Bottom of the lowest band, from local energies, in a body-centred tetragonal lattice with space group I4₁/a

A particle in the infinite continuum has H = −∇² + V, where

V = −1.5 C₁ + 0.8 C₂
C₁ = cos x cos z + sin y sin z
C₂ = sin(2x + y) sin z − cos(x − 2y) cos z

The coordinates are the phases bᵢ·r of the conventional cell's reciprocal basis, so ∇² = ∂x² + ∂y² + 0.75∂z², with energies in units of ħ²b₁²/2m. Reciprocal vectors G = (h, j, l) have integer entries with h + j + l even, and |G|² = h² + j² + 0.75l². Bound the least energy E₀, which is measured from V's mean.

Bounds are rounded outwards (lower ones down, upper ones up). Percentages come from the printed numbers.

Term by term V ≥ −(1.5×2 + 0.8×2) = −4.6, and subdividing the cell proves V ≥ v = −2.31. To improve on E₀ ≥ −2.31, write H = (∇ + ∇S)†·(∇ + ∇S) + ε, with S real and periodic. Here ε = V + ∇²S − |∇S|² is the local energy of exp(−S). The first term is nonnegative and annihilates exp(−S), so min ε ≤ E₀ ≤ max ε (Barta).

Build S from C₁ and C₂. Each symmetrized wave C below has −∇²C = tC, so its coefficient in ∇Cᵢ·∇Cⱼ is that in CᵢCⱼ times (tᵢ + tⱼ − t)/2.

wave | t | size at most
C₁ | 1.75 | 2
C₂ | 5.75 | 2
C₃ = cos 2x − cos 2y | 4 | 2
C₄ = cos x sin y sin 2z | 5 | 1
C₅ = cos 2x cos 2z + cos 2y cos 2z | 7 | 2
C₆ = cos 2x cos 2y | 8 | 1
C₇ = sin 2x sin 2y cos 2z | 11 | 1
C₈ = sin(3x + y) sin 2z + sin(x − 3y) sin 2z | 13 | 2
C₉ = sin(3x − y) sin 2z + sin(x + 3y) sin 2z | 13 | 2
C₁₀ = cos(4x + 2y) − cos(2x − 4y) | 20 | 2
C₁₁ = cos(4x + 2y) cos 2z + cos(2x − 4y) cos 2z | 23 | 2

C₁² = 1/2 + (1/4) C₃ + C₄ + (1/4) C₅, so |∇C₁|² = 7/8 − (1/16) C₃ − (3/4) C₄ − (7/16) C₅
C₁C₂ = (1/4) C₃ + (1/2) C₄ − (1/4) C₅ − (1/2) C₆ − (1/2) C₇ + (1/4) C₈, so ∇C₁·∇C₂ = (7/16) C₃ + (5/8) C₄ − (1/16) C₅ + (1/8) C₆ + (7/8) C₇ − (11/16) C₈
C₂² = 1/2 − (1/2) C₉ − (1/4) C₁₀ + (1/4) C₁₁, so |∇C₂|² = 23/8 + (3/8) C₉ + (17/16) C₁₀ − (23/16) C₁₁

For S = s₁C₁ + s₂C₂, ε has mean −0.875 s₁² − 2.875 s₂², and its terms include C₁ times −1.5 − 1.75 s₁ and C₂ times 0.8 − 5.75 s₂.

The coefficients −6/7 and 16/115 would make ∇²S cancel V. Tuned for a term-by-term estimate, S = −0.47 C₁ + 0.14 C₂ gives
ε = −0.2496375 − 0.6775 C₁ − 0.005 C₂ + 0.07138125 C₃ + 0.247925 C₄ + 0.08841875 C₅ + 0.01645 C₆ + 0.11515 C₇ − 0.090475 C₈ − 0.00735 C₉ − 0.020825 C₁₀ + 0.028175 C₁₁.
The waves add up to at most 2.3578 in size, so E₀ ≥ −2.608, which is no better than v.

Tuned for the true minimum, S = −0.55 C₁ + 0.11 C₂ gives
ε = −0.299475 − 0.5375 C₁ + 0.1675 C₂ + 0.07184375 C₃ + 0.3025 C₄ + 0.12478125 C₅ + 0.015125 C₆ + 0.105875 C₇ − 0.0831875 C₈ − 0.0045375 C₉ − 0.01285625 C₁₀ + 0.01739375 C₁₁.
Subdivision proves −0.827 ≤ ε ≤ 0.71 everywhere.

Since min ε is concave in S, it can be maximized numerically, and then proved by subdivision. The listed waves join S in order of their terms' sizes in the last ε above. The shortfall is measured from the upper end of −0.56585 ≤ E₀ ≤ −0.56584, which Ritz's method and a Schur complement give in 514 fully symmetric functions (the ground state is positive, so it has that symmetry).

waves in S | rounded coefficients of C₁, C₂ | E₀ ≥ | relative shortfall | time
C₁ and C₂ | −0.55, 0.11 | −0.827 | 46% | 0.2 s
+ C₄, C₅ | −0.61, 0.11 | −0.744 | 31% | 1.6 s
+ C₃, C₇, C₈ | −0.67, 0.13 | −0.646 | 14% | 4.1 s
+ C₆, C₉, C₁₀, C₁₁ | −0.67, 0.13 | −0.614 | 8.5% | 0.7 s
+ 11 more from the previous row's ε | −0.72, 0.13 | −0.585 | 3.4% | 0.96 s
+ 22 more from the previous row's ε | −0.75, 0.13 | −0.5714 | 0.98% | 2.0 s

Second-order perturbation theory gives −1.5²×(1/2)/1.75 − 0.8²×(1/2)/5.75 ≈ −0.6985, which is provably too low, by about 23% of |E₀|.

Scale V by λ, and compare the first row's bound and relative shortfall with those of the Schur complement on the 6 functions of least t, which lowers λV among the rest to a floor proved afresh for each λ. Barta's bounds use the unrounded coefficients.

λ | E₀ at most | floor of λV | rounded coefficients in S | Barta | Schur
0.25 | −0.0428632 | −0.576 | −0.20, 0.033 | −0.0787 (84%) | −0.0428727 (0.022%)
1 | −0.56584 | −2.31 | −0.55, 0.11 | −0.827 (46%) | −0.5722 (1.1%)
4 | −4.43 | −9.21 | −1.2, 0.31 | −5.54 (25%) | −5.75 (30%)
16 | −25.3 | −36.9 | −2.3, 0.76 | −28.6 (13%) | −39.8 (57%)

Barta's bound is the higher only at λ = 4 and 16.